Lowest energy at 3 flux quanta per cell in a rectangular lattice with plane group p2gg

A spinless charge in the infinite plane has H = (−i∇ − A)² + V, with

V = 0.8 C₁ + C₂
C₁ = cos x cos y
C₂ = sin 2x sin y

The coordinates are the phases bᵢ·r of the cell's reciprocal basis, so ∇² = ∂x² + 2∂y², with energies in units of ħ²b₁²/2m. Reciprocal vectors G = (h, j) have integer entries, and |G|² = h² + 2j². Lengths are in units of 1/b₁. The field B = curl A is uniform, and B times the cell's area is 2π × 3. Bound the bottom E₀ of the spectrum.

Bounds are rounded outwards (lower ones down, upper ones up) unless marked ≈, and the factors exp(−X/2) and √(1 − exp(−X)) below are rounded up. Percentages come from the printed numbers.

The cell's area is 4π²/√2, so B ≈ 0.6752372, and without V the Landau levels are (2n + 1)B. Term by term V ≥ −(0.8×1 + 1×1) = −1.8, and subdividing the cell proves V ≥ v = −1.17. Hence E₀ ≥ B + v ≥ −0.495. By the diamagnetic inequality, E₀ is also at least its value with no field, which plane waves put above −0.094. To mix the two, let K = (−i∇ − A)² ≥ B and write H = 0.7K + (0.3K + V). The bracket is at least the bottom of −0.3∇² + V, which plane waves put above −0.277. So E₀ ≥ 0.7B − 0.277 ≥ 0.195, better than either.

Let P project on the lowest Landau level. It turns a wave exp(iG·r) into exp(−X/2) times a unitary, with X = |G|²/2B. These are the waves of V and V²:

wave | G² | sum of coefficients' sizes ≤ | X | exp(−X/2) ≤
C₁ | 3 | 1 | 2.22 | 0.330
C₂ | 6 | 1 | 4.44 | 0.109
C₃ = cos 2x | 4 | 1 | 2.96 | 0.228
C₄ = cos 2y | 8 | 1 | 5.92 | 0.052
C₅ = sin x sin 2y | 9 | 1 | 6.66 | 0.036
C₆ = cos 2x cos 2y | 12 | 1 | 8.89 | 0.012
C₇ = cos 4x | 16 | 1 | 11.8 | 0.003
C₈ = sin 3x sin 2y | 17 | 1 | 12.6 | 0.002
C₉ = cos 4x cos 2y | 24 | 1 | 17.8 | 0.001

So ‖PVP‖ ≤ 0.8×0.33 + 1×0.109 = 0.373. Each wave leaks out of the level with amplitude √(1 − exp(−X)), so the squared coupling to higher levels is at most (0.8×0.945 + 1×0.995)² ≤ 3.067. It's also at most ‖PV²P‖, and
V² = 0.41 + 0.16 C₃ − 0.09 C₄ + 0.4 C₅ + 0.16 C₆ − 0.25 C₇ + 0.4 C₈ + 0.25 C₉
makes that at most 0.41 + 0.16×0.228 + 0.09×0.052 + 0.4×0.036 + 0.16×0.012 + 0.25×0.003 + 0.4×0.002 + 0.25×0.001 ≤ 0.470. The two blocks of H are at least B − 0.373 ≥ 0.3022 and 3B + v ≥ 0.8557. The 2×2 matrix with that diagonal and squared coupling 0.47 gives E₀ ≥ −0.161, which is no improvement. From above, the level's Gaussian state damps each wave by exp(−X). Centred at (0, 1)π, where C₁ ≈ −1.00 and C₂ ≈ 0, it gives E₀ ≤ 0.589.

The unitaries for (1, 0) and (0, 1) commute up to exp(±2πi × 1/3), so they reduce to 3×3 clock and shift matrices, times phases exp(iθ₁) and exp(iθ₂). Now let P keep N levels. At each θ, Ritz's method gives an upper bound. Any E < (2N + 1)B + v is a lower one if no eigenvalue falls below it on subtracting [PV²P − (PVP)²]/[(2N + 1)B + v − E] (Schur). The best state's energy is stationary in θ, so a grid of half-spacing δ misses it by at most ½Σ|V(G)|(|h| + |j|)²δ² ≈ 6.10δ², an allowance that the lower bounds include.

N | (2N + 1)B + v | E₀ ≥ | E₀ ≤ | width/(B − E₀) | allowance for θ | time
1 | 0.86 | 0.029 | 0.478 | 163% | 0.0023 | 1.6 s
2 | 2.21 | 0.285 | 0.469 | 67% | 0.0023 | 1.4 s
4 | 4.91 | 0.382 | 0.433 | 18% | 0.00025 | 2.6 s
8 | 10.31 | 0.3988 | 0.4023 | 1.3% | 2.8×10⁻⁵ | 4.4 s
20 | 26.51 | 0.399465 | 0.399498 | 0.012% | 2.8×10⁻⁵ | 14 s

So 0.399465 ≤ E₀ ≤ 0.399498, and the lattice lowers the energy by between 0.275739 and 0.275773. The lowest level's upper bound alone finds 72% of the proved 0.275739. At other fields:

flux quanta | B | E₀ | B − E₀
0 | 0 | [−0.094, −0.093] | [0.093, 0.094]
2 | 0.4502 | [0.218, 0.219] | [0.231, 0.233]
3 | 0.6752372 | [0.399465, 0.399498] | [0.275739, 0.275773]
6 | 1.3505 | [0.908, 0.910] | [0.440, 0.443]